Temple's bound with a proved gap for a nine-site piece of the square lattice in the Hubbard model

The sites, with one orbital each, lie on a square grid:

 1   2   3
 4       5   6
 7   8   9

The nine nearest-neighbour bonds are 1–2–3, 5–6, 7–8–9, 1–4, 3–5, 4–7 and 5–9. The Hamiltonian is H = −t Σ hᵢⱼ + U Σ nᵢ↑nᵢ↓, where hᵢⱼ = Σσ (c†ᵢσ cⱼσ + h.c.) hops along a bond. Here t = 1 and U = 0.5, so energies are in units of t.

With eight electrons and total spin 0, this finite lattice model has 5,292 multiplets, with energies E₀ ≤ E₁ ≤ …. We bound E₀ from both sides, using only products of the Hamiltonian with vectors.

Bounds are rounded outwards: lower ones (including Temple's ρ) down, and upper ones (the mean energies) up. Differences and percentages come from the printed numbers.

Temple's inequality says that a state with mean energy m and variance σ² gives E₀ ≥ m − σ²/(ρ − m), provided that m < ρ ≤ E₁. It follows from ⟨(H − E₀)(H − ρ)⟩ ≥ 0. A Ritz value for E₁ is an upper bound, so it can't serve as ρ. But the repulsion is positive, so no level Eⱼ falls as U grows, and at U = 0 all are known. The one-electron levels are ±2.0840, ±1.5718, ±1.4142, ±0.4317 and 0. Listing their occupations from the lowest up, the free singlets begin:

level | occupations | energy
E₀ | 2222 | −11.0034
E₁ | 22211 | −10.5717
E₂–E₃ | 222101, 22202 | −10.1400
E₄ | 222011 | −9.7083
E₅ | 22121 | −9.5892

The free E₁ gives ρ = −10.572, but at U = 0.5 the best trial state has m = −10.139802, which is above it. So start from E₄ ≥ −9.709 and raise U in steps, with the start and the steps planned from the numerical low spectrum up to the final U. Eⱼ ≥ x means that at most j levels lie below x, so finding i of them in a window under x leaves at most j − i below the window, there and at all larger U. Residuals verify each value to 10⁻⁴ (0.03 s in all, without the planning).

U | known | eigenvalues found below that | conclusion
0.2 | E₄ ≥ −9.709 | −9.7340, −9.7573 | E₂ ≥ −9.758
0.45 | E₂ ≥ −9.758 | −9.8247 | E₁ ≥ −9.825

So ρ = −9.825 is valid at U = 0.5, whereas such a chain from E₂ is estimated to end near −10.15. The trial states are Lanczos vectors grown from the free ground singlet, which has Σ⟨nᵢ↑nᵢ↓⟩ = 4×0.1406 + 5×0.2500 = 1.8124, and so m ≈ −11.0034 + 0.5×1.8124. The tridiagonal matrix begins with −10.10, −4.93, −4.88, −2.46, −1.25 on its diagonal and 0.44, 1.72, 2.65, 3.98 beside it. Lehmann's bound is Temple's for the vector of the same Krylov space that makes it highest. Widths are shares of the 0.0428 that m gains in all.

Lanczos steps | m ≥ E₀ | σ² | ρ − m | Temple | width | Lehmann | width
0 | −10.097 | 0.190 | 0.272 | −10.80 | 1643% | −10.80 | 1643%
1 | −10.1337 | 0.0207 | 0.3087 | −10.201 | 157% | −10.194 | 141%
2 | −10.1381 | 0.00657 | 0.3131 | −10.160 | 51% | −10.154 | 37%
3 | −10.1392 | 0.00272 | 0.3142 | −10.1479 | 20% | −10.1446 | 13%
4 | −10.1396 | 0.000835 | 0.3146 | −10.1423 | 6.3% | −10.1414 | 4.2%
6 | −10.13977 | 0.000123 | 0.31477 | −10.14017 | 0.93% | −10.14002 | 0.58%
8 | −10.139796 | 0.0000277 | 0.314796 | −10.139884 | 0.21% | −10.139838 | 0.098%
10 | −10.139802 | 0.0000093 | 0.314802 | −10.139832 | 0.070% | −10.139815 | 0.030%

Taking E₀ ≈ −10.139802, after one step the upper bound is off by 0.0061 and Temple's by 0.061. The inequality allows the admixed states to sit at ρ, 0.315 above E₀, while their typical excitation energy σ²/(m − E₀) is 0.0207/0.0061 ≈ 3.4. The numerical E₁ ≈ −9.746 in place of ρ would narrow Temple's last bracket by a factor of 1.25. Temple's last bound is −10.139832, and Lehmann's best gives −10.139815 ≤ E₀ ≤ −10.139802. This singlet is nondegenerate, with the next at least 0.314802 higher.